Temple's inequality by Wick ordering in two dimensions

(a) A particle in two dimensions has H = −∇² + V with V = x⁴/10 + y⁴/2 − xy²/4 + x² (ħ²/2m = 1). E₀ is its lowest energy. Enclose E₀ from the mean and variance of H in a Gaussian.
(b) As in (a), with V = x⁴/2 + y⁴/2 − xy²/4 + x².
(c) As in (a), with V = x⁴ + y⁴/2 − xy²/4 + x².

Bounds are rounded outwards (lower ones down, upper ones up), and energy variances are rounded up. Gaps and percentages come from the rounded numbers as printed.

(a) The ground state is unchanged by every reversal of coordinates that keeps V; let E₁ be the next such level. With V₀ = x² + y²/4,
  V − V₀ = (1/10)(x² − 5y²/4)² + (11/32)(y² − 8/11)² + (1/4)(xy − y/2)² + 3y²/16 − 2/11
V₀'s first such excited state is the one that grows as x times its Gaussian, at 1 + 1/2 + 2 = 7/2, so E₁ ≥ 7/2 − 2/11 > 33/10 = ρ. If E₁ ≥ ρ, then (H − E₀)(H − ρ) ≥ 0, so a state of mean energy η < ρ and variance σ² gives Temple's bounds η − σ²/(ρ − η) ≤ E₀ ≤ η.

If a Gaussian φ² gives x the variance α, the Wick powers :x²: = x² − α, :x³: = x³ − 3αx and :x⁴: = x⁴ − 6αx² + 3α² are orthogonal, with ⟨(:xⁿ:)²⟩ = n!αⁿ. Mixed powers are their products. In them, the constant term of Hφ/φ is η and the rest gives σ².

Take φ = e^(−x²/2 − y²/2), with variances (1/2, 1/2). Then
  Hφ/φ = x⁴/10 + y⁴/2 − xy²/4 − y² + 2
    = (1/10):x⁴: + (1/2):y⁴: − (1/4):xy²: + (3/10):x²: + (1/2):y²: − (1/8):x: + 39/20
  σ² = (1/10)²(3/2) + (1/2)²(3/2) + (1/4)²(1/4) + (3/10)²(1/2) + (1/2)²(1/2) + (1/8)²(1/2) ≤ 0.584
with 64% of that from :y⁴:. So η = 39/20 and E₀ ≥ 39/20 − 0.584/(33/10 − 39/20) = 4097/2700 > 1.517.

Take φ = e^(−5x²/8 − 5y²/8), with variances (2/5, 2/5). Then
  Hφ/φ = x⁴/10 + y⁴/2 − xy²/4 − 9x²/16 − 25y²/16 + 5/2
    = (1/10):x⁴: + (1/2):y⁴: − (1/4):xy²: − (129/400):x²: − (29/80):y²: − (1/10):x: + 969/500
  σ² = (1/10)²(384/625) + (1/2)²(384/625) + (1/4)²(16/125) + (129/400)²(8/25) + (29/80)²(8/25) + (1/10)²(2/5) ≤ 0.248
with 62% of that from :y⁴:. So η = 969/500 and E₀ ≥ 969/500 − 0.248/(33/10 − 969/500) > 1.755.

So 1.755 ≤ E₀ ≤ 1.938, a gap of 9.6% of the zero-point energy. Numerically (uncertified) E₀ ≈ 1.9030. On the same scale the lower bounds 1.517 and 1.755 miss it by 20% and 7.8%, and the upper bounds 1.950 and 1.938 by 2.5% and 1.8%.

(b) With V₀ = 16x²/9 + 4y²/9,
  V − V₀ = (1/2)(x² − 37/36)² + (1/2)(y² − x/4 − 4/9)² + (7/32)(x − 16/63)² − 3877/6048
V₀'s first such excited state is the one that grows as x times its Gaussian, at 4/3 + 2/3 + 8/3 = 14/3, so E₁ ≥ 14/3 − 3877/6048 > 4 = ρ.

Take φ = e^(−x² − y²/2), with variances (1/4, 1/2). Then
  Hφ/φ = x⁴/2 + y⁴/2 − xy²/4 − 3x² − y² + 3
    = (1/2):x⁴: + (1/2):y⁴: − (1/4):xy²: − (9/4):x²: + (1/2):y²: − (1/8):x: + 71/32
  σ² = (1/2)²(3/32) + (1/2)²(3/2) + (1/4)²(1/8) + (9/4)²(1/8) + (1/2)²(1/2) + (1/8)²(1/4) ≤ 1.17
with 54% of that from :x²:. So η = 71/32 and E₀ ≥ 71/32 − 1.17/(4 − 71/32) = 23741/15200 > 1.561.

Take φ = e^(−3x²/4 − 5y²/8), with variances (1/3, 2/5). Then
  Hφ/φ = x⁴/2 + y⁴/2 − xy²/4 − 5x²/4 − 25y²/16 + 11/4
    = (1/2):x⁴: + (1/2):y⁴: − (1/4):xy²: − (1/4):x²: − (29/80):y²: − (1/10):x: + 423/200
  σ² = (1/2)²(8/27) + (1/2)²(384/625) + (1/4)²(8/75) + (1/4)²(2/9) + (29/80)²(8/25) + (1/10)²(1/3) ≤ 0.294
with 52% of that from :y⁴:. So η = 423/200 and E₀ ≥ 423/200 − 0.294/(4 − 423/200) > 1.959.

So 1.959 ≤ E₀ ≤ 2.115, a gap of 7.5% of the zero-point energy. Numerically (uncertified) E₀ ≈ 2.0808. On the same scale the lower bounds 1.561 and 1.959 miss it by 25% and 5.9%, and the upper bounds 2.219 and 2.115 by 6.6% and 1.6%.

(c) With V₀ = 9x²/4 + y²,
  V − V₀ = (x² − 7/8)² + (1/2)(y² − x/4 − 1)² + (15/32)(x − 4/15)² − 1247/960
V₀'s first such excited state is the one that grows as x times its Gaussian, at 3/2 + 1 + 3 = 11/2, so E₁ ≥ 11/2 − 1247/960 > 21/5 = ρ.

Take φ = e^(−x² − y²/2), with variances (1/4, 1/2). Then
  Hφ/φ = x⁴ + y⁴/2 − xy²/4 − 3x² − y² + 3
    = :x⁴: + (1/2):y⁴: − (1/4):xy²: − (3/2):x²: + (1/2):y²: − (1/8):x: + 37/16
  σ² = (3/32) + (1/2)²(3/2) + (1/4)²(1/8) + (3/2)²(1/8) + (1/2)²(1/2) + (1/8)²(1/4) ≤ 0.887
with 42% of that from :y⁴:. So η = 37/16 and E₀ ≥ 37/16 − 0.887/(21/5 − 37/16) > 1.842.

Take φ = e^(−5x²/6 − 2y²/3), with variances (3/10, 3/8). Then
  Hφ/φ = x⁴ + y⁴/2 − xy²/4 − 16x²/9 − 16y²/9 + 3
    = :x⁴: + (1/2):y⁴: − (1/4):xy²: + (1/45):x²: − (47/72):y²: − (3/32):x: + 7299/3200
  σ² = (243/1250) + (1/2)²(243/512) + (1/4)²(27/320) + (1/45)²(9/50) + (47/72)²(9/32) + (3/32)²(3/10) ≤ 0.441
with 44% of that from :x⁴:. So η = 7299/3200 and E₀ ≥ 7299/3200 − 0.441/(21/5 − 7299/3200) > 2.051.

So 2.051 ≤ E₀ ≤ 2.281, a gap of 10% of the zero-point energy. Numerically (uncertified) E₀ ≈ 2.2319. On the same scale the lower bounds 1.842 and 2.051 miss it by 17% and 8.1%, and the upper bounds 2.313 and 2.281 by 3.6% and 2.2%.